A characteristic polynomial for the quantum dimer model on a graph of eight sites and 13 bonds

The bonds ⟨ij⟩ are 1–2, 1–3, 2–3, 2–4, 3–4, 3–5, 3–6, 4–6, 4–7, 5–6, 5–8, 6–7, 6–8. The states are the coverings of all sites by disjoint bonds. Each way of re-pairing two dimers has amplitude −t, and adds v to the energy of the covering that allows it. Enclose the lowest eigenvalue E₀ for
  (a) t = 1; v = −1
  (b) t = 1; v = 3
  (c) t = 2; v = 1
  (d) t = 2; v = 3

(a) No off-diagonal element is positive, so by Perron–Frobenius some ground state is nonnegative and has every symmetry. The amplitudes are ψ₁ on [1–2 3–4 5–8 6–7], ψ₂ on [1–2 3–5 4–7 6–8], ψ₃ on [1–2 3–6 4–7 5–8], ψ₄ on [1–3 2–4 5–8 6–7]. On the amplitudes, H acts as
  (Hψ)₁ = −2ψ₁ − ψ₃ − ψ₄
  (Hψ)₂ = −ψ₂ − ψ₃
  (Hψ)₃ = −ψ₁ − ψ₂ − 2ψ₃
  (Hψ)₄ = −ψ₁ − ψ₄
The sums of the principal minors, size by size, are −2 − 1 − 2 − 1 = −6; 2 + 3 + 1 + 1 + 1 + 2 = 10; −1 − 1 − 1 − 1 = −4; 0. So q(x) = det(x − H) = x⁴ + 6x³ + 10x² + 4x = x(x + 2)(x² + 4x + 2). The lowest root is E₀ = −2 − √2 ≈ −3.4142.

(b) Now
  (Hψ)₁ = 6ψ₁ − ψ₃ − ψ₄
  (Hψ)₂ = 3ψ₂ − ψ₃
  (Hψ)₃ = −ψ₁ − ψ₂ + 6ψ₃
  (Hψ)₄ = −ψ₁ + 3ψ₄
The minors add to 6 + 3 + 6 + 3 = 18; 18 + 35 + 17 + 17 + 9 + 18 = 114; 99 + 51 + 99 + 51 = 300; 280. So q(x) = x⁴ − 18x³ + 114x² − 300x + 280 = (x² − 8x + 14)(x² − 10x + 20). The factor x² − 8x + 14 first vanishes at 4 − √2 ≈ 2.59 and x² − 10x + 20 first vanishes at 5 − √5 ≈ 2.76. The lowest root is E₀ = 4 − √2 ≈ 2.5858.

(c) Now
  (Hψ)₁ = 2ψ₁ − 2ψ₃ − 2ψ₄
  (Hψ)₂ = ψ₂ − 2ψ₃
  (Hψ)₃ = −2ψ₁ − 2ψ₂ + 2ψ₃
  (Hψ)₄ = −2ψ₁ + ψ₄
The minors add to 2 + 1 + 2 + 1 = 6; 2 − 2 − 2 + 1 + 2 = 1; −8 − 2 − 8 − 2 = −20; 0. So q(x) = x⁴ − 6x³ + x² + 20x = x(x − 5)(x² − x − 4). The lowest root is E₀ = 1/2 − √17/2 ≈ −1.5616.

(d) Now
  (Hψ)₁ = 6ψ₁ − 2ψ₃ − 2ψ₄
  (Hψ)₂ = 3ψ₂ − 2ψ₃
  (Hψ)₃ = −2ψ₁ − 2ψ₂ + 6ψ₃
  (Hψ)₄ = −2ψ₁ + 3ψ₄
The minors add to 6 + 3 + 6 + 3 = 18; 18 + 32 + 14 + 14 + 9 + 18 = 105; 72 + 42 + 72 + 42 = 228; 160. So q(x) = x⁴ − 18x³ + 105x² − 228x + 160 = (x² − 7x + 8)(x² − 11x + 20). The factor x² − 7x + 8 first vanishes at 7/2 − √17/2 ≈ 1.44 and x² − 11x + 20 first vanishes at 11/2 − √41/2 ≈ 2.30. The lowest root is E₀ = 7/2 − √17/2 ≈ 1.4384.